Intermediate Hamiltonians for the Hulthén potential

In the continuum in three dimensions, H = −½∇² + V(r) in atomic units, with V(r) = −0.1/(e^(0.1r) − 1). Bound the lowest level E with ℓ = 2, by splitting off a solvable Coulomb Hamiltonian H₀ and projecting the rest on N functions. Errors, in brackets, are relative to the binding energy.

Bounds are rounded outwards (lower ones down, upper ones up), and the Sturmians' κ and Z in the safe direction. Errors come from the printed numbers.

Write H = H₀ + W with W > 0. By Cauchy–Schwarz, W ≥ Σ|i⟩(B⁻¹)ᵢⱼ⟨j| for any N functions, where Bᵢⱼ = ⟨i|1/W|j⟩. Bazley takes H₀'s lowest eigenstates, so the levels are bounded below by those of an N×N matrix, but capped at the first level of H₀ that is left out. Ritz's upper bound uses ⟨i|W|j⟩ in place of B⁻¹. Integrals and eigenvalues are enclosed in interval arithmetic, and errors are measured from the middle of a validated node count's interval. The tables give that matrix's lowest eigenvalue, the cap, and the resulting bounds.

For ℓ = 2, −0.01448423 < E < −0.01448422. The base potential −1/r leaves W = 1/r − 0.1/(e^(0.1r) − 1). H₀'s levels begin −1/18, −1/32 and −0.02, and its first two reduced radial functions are r³e^(−r/3) and (1 − r/12)r³e^(−r/4). In the first, ⟨1/W⟩ ≈ 24.2522, whose inverse 0.0412334 replaces ⟨W⟩ ≈ 0.0414734. For N = 2, with normalized functions, B ≈ [[24.252178, −1.7000157], [−1.7000157, 30.106631]] and B⁻¹ ≈ [[0.04139727, 0.002337558], [0.002337558, 0.03334727]].
N | matrix's lowest | cap | lower | Ritz
1 | −0.014322 | −1/32 | −0.0313 (116%) | −0.01408 (2.8%)
2 | −0.01448775 | −0.02 | −0.0200 (38%) | −0.014460 (0.17%)
3 | −0.01448933 | −1/72 | −0.0144894 (0.036%) | −0.014471 (0.091%)
4 | −0.01448928 | −1/98 | −0.0144893 (0.035%) | −0.0144755 (0.060%)
6 | −0.01448896 | −1/162 | −0.0144890 (0.033%) | −0.0144780 (0.043%)
The cap sets the lower bound on E at N = 1 and 2.

Bound Coulomb states are not complete, but the Sturmians Sₙ, which are r³ e^(−κr) times Laguerre polynomials orthonormal in the weight 1/r, are. With a base −Z/r, they make H₀ + ½κ² diagonal, with entries κ(n + 3) − Z for n = 0, 1, …. Projecting W on Sₙ/r then proves E ≥ −½κ² if that diagonal plus B⁻¹ is positive, and no omitted entry is negative. Any Z ≥ 1 keeps W positive, and Z is taken about as large as the omitted entries allow. The Ritz column uses its own κ, at which −½κ² is its result. For N = 1, κ = 0.25 and Z = 1 give the entries −0.25 and 0, and B⁻¹ ≈ 0.415790 lifts the first to 0.17. For N = 2, κ = 0.2 and Z = 1 give the entries −0.4, −0.2 and 0. Then B ≈ [[2.023986, 0.6144288], [0.6144288, 2.055954]], and the sum [[0.143371, −0.162388], [−0.162388, 0.334923]] has determinant 0.022.
N | κ | Z | lower | Sturmian Ritz | time
1 | 0.25 | 1 | −0.0313 (116%) | none found | 1.2 s
2 | 0.2 | 1 | −0.0200 (38%) | none found | 2.1 s
3 | 0.1719 | 1.03 | −0.01478 (2.0%) | −0.0126 (13%) | 1 s
4 | 0.17051 | 1.19 | −0.014537 (0.36%) | −0.01399 (3.4%) | 0.8 s
6 | 0.170213 | 1.53 | −0.0144863 (0.014%) | −0.014450 (0.24%) | 1.4 s
From below, six Sturmians beat the best result with six bound states.